Quantum bond vibrations in a C₁₇H₁₃⁻ skeleton with one five-membered ring and two seven-membered rings

In a Su–Schrieffer–Heeger model without Coulomb terms, 18 π electrons in all, each of spin ½, move on 17 carbon atoms, bonded along 1–2–3–4–5–6–7–1, 4–12–11–10–9–8–5, 11–13–14–15–16–17–13. The one-electron matrix h has −t on each of the 19 bonds, and each t is the coordinate of its own untruncated oscillator, with the potential (t − 1)²/κ and the quantum ω. In units of an unstrained bond's hopping, κ = 1 and ω = 0.05. Enclose the ground energy E, counted from the free oscillators' zero-point energy.

Bounds are rounded outwards (lower ones down, upper ones up), and both terms of a bond's energy are rounded so as to lower it. The tables' gaps come from the printed numbers.

At t = 1, det(x + h) = x(x² + x − 1)(x¹⁴ − x¹³ − 17x¹² + 16x¹¹ + 113x¹⁰ − 99x⁹ − 373x⁸ + 296x⁷ + 644x⁶ − 434x⁵ − 566x⁴ + 278x³ + 230x² − 56x − 30). The occupied Hückel levels are −2.361, −2.128, −1.710, −1.494, −1.346, −1.074, −0.618, −0.544, 0, which before rounding give −22.554. A Lewis structure that doubles 2–3, 4–12, 5–8, 6–7, 9–10, 11–13, 14–15, 16–17, at t = 2, gives E ≤ −8·3 = −24.

At any geometry the electrons' energy is at least −tr|X| + μ, with X = h − μ, and tr|X| ≤ tr(A + XA⁻¹X)/2 for every matrix A > 0. That is quadratic in the t's, so H lies above a set of softened harmonic oscillators. For μ = 0 and a diagonal A, each atom adds −A/2. A bond gains −ct², with c the mean of 1/A on its two atoms, and its ground energy is −c/(1 − κc) + (ω/2)(√(1 − κc) − 1).
A = 2.5, as in McClelland's bound, gives E ≥ −17·1.25 − 19(0.6667 + 0.0057) = −34.0256. Better, take A = 2.4 on the 13 atoms with two bonds and 2.8 on the four atoms with three bonds:
nine bonds of type 2–2: c = 5/12, 1 − κc = 7/12, energy −0.7143 − 0.006
eight bonds of type 2–3: c = 65/168, 1 − κc = 103/168, energy −0.6311 − 0.0055
two bonds of type 3–3: c = 5/14, 1 − κc = 9/14, energy −0.5556 − 0.005
So E ≥ −(13·2.4 + 4·2.8)/2 − 9·0.7203 − 8·0.6366 − 2·0.5606 = −33.8967.

From above, relaxing the bonds to t = 1 + κp, with p the bond order, moves the levels to −3.67, −3.37, −2.79, −2.43, −2.11, −1.77, −1.06, −0.88, −0.19, at an elastic cost of 7.148. From the unrounded levels, that determinant gives E ≤ −29.422, and mixing in states with one phonon and one electron–hole pair gives E ≤ −29.464 (50 ms). The unrounded levels' HOMO–LUMO gap goes from 0.342 to 0.905. The tables give upper minus lower bound relative to the upper bound's gain over Hückel, here 6.910. The choice A = |X|, with μ at the Fermi level, makes the inequality exact at one geometry. At the relaxed one its diagonal is 2.07, 2.14, 1.99, 2.39, 2.38, 2.07, 2.14, 2.01, 2.15, 2.06, 2.39, 1.98, 2.43, 2.13, 2.18, 2.18, 2.13. The first two rows are worked above, and the last bound is a separate certificate with a full matrix A.
A | E ≥ | gap
a number | −34.0256 | 66%
by number of bonds | −33.8967 | 64%
|X| with every t ≈ 1.59 | no bound: the oscillators are unstable | undefined
|X| at the relaxed geometry | no bound: the oscillators are unstable | undefined
optimized (0.5 s) | −29.693 | 3.3%

The optimized A leaves frequencies of 0.03 to 0.79 times ω. Against the determinant it loses 0.271, 20% of that in the potential's minimum and 80% in zero-point energy, while the phonon admixture gains 0.042. Uncertified:
bonds | Hückel p | relaxed t | mean t in the lower bound
1–2 | 0.61 | 1.82 | 1.59
1–7 | 0.62 | 1.40 | 1.61
2–3 | 0.68 | 1.45 | 1.67
3–4 | 0.53 | 1.75 | 1.52
4–5 | 0.48 | 1.39 | 1.40
4–12 | 0.58 | 1.40 | 1.60
5–6 | 0.54 | 1.35 | 1.54
5–8 | 0.56 | 1.78 | 1.57
6–7 | 0.67 | 1.86 | 1.65
8–9 | 0.65 | 1.43 | 1.62
9–10 | 0.65 | 1.84 | 1.64
10–11 | 0.55 | 1.36 | 1.54
11–12 | 0.59 | 1.78 | 1.58
11–13 | 0.44 | 1.38 | 1.39
13–14, 13–17 | 0.57 | 1.59 | 1.58
14–15, 16–17 | 0.69 | 1.69 | 1.69
15–16 | 0.61 | 1.61 | 1.60

one change | range of relaxed t | E ≥, relaxed A | E ≥, optimized A | E ≤ | gap
ω = 0.03 | as above | unstable | −29.607 | −29.447 | 2.3%
ω = 0.3 | as above | unstable | −30.686 | −29.642 | 15%
ω = 0.5 | as above | unstable | −31.377 | −29.758 | 22%
ω = 1 | as above | unstable | −32.914 | −29.989 | 39%
κ = 0.1 | 1.04 to 1.07 | −23.265 | −23.264 | −23.239 | 3.6%
κ = 0.2 | 1.09 to 1.14 | −23.975 | −23.974 | −23.925 | 3.6%
κ = 0.3 | 1.13 to 1.21 | −24.686 | −24.682 | −24.610 | 3.5%
κ = 1.2 | 1.39 to 2.06 | unstable | −31.170 | −30.907 | 3.1%
κ = 1.5 | 1.45 to 2.36 | unstable | −33.424 | −33.108 | 3.0%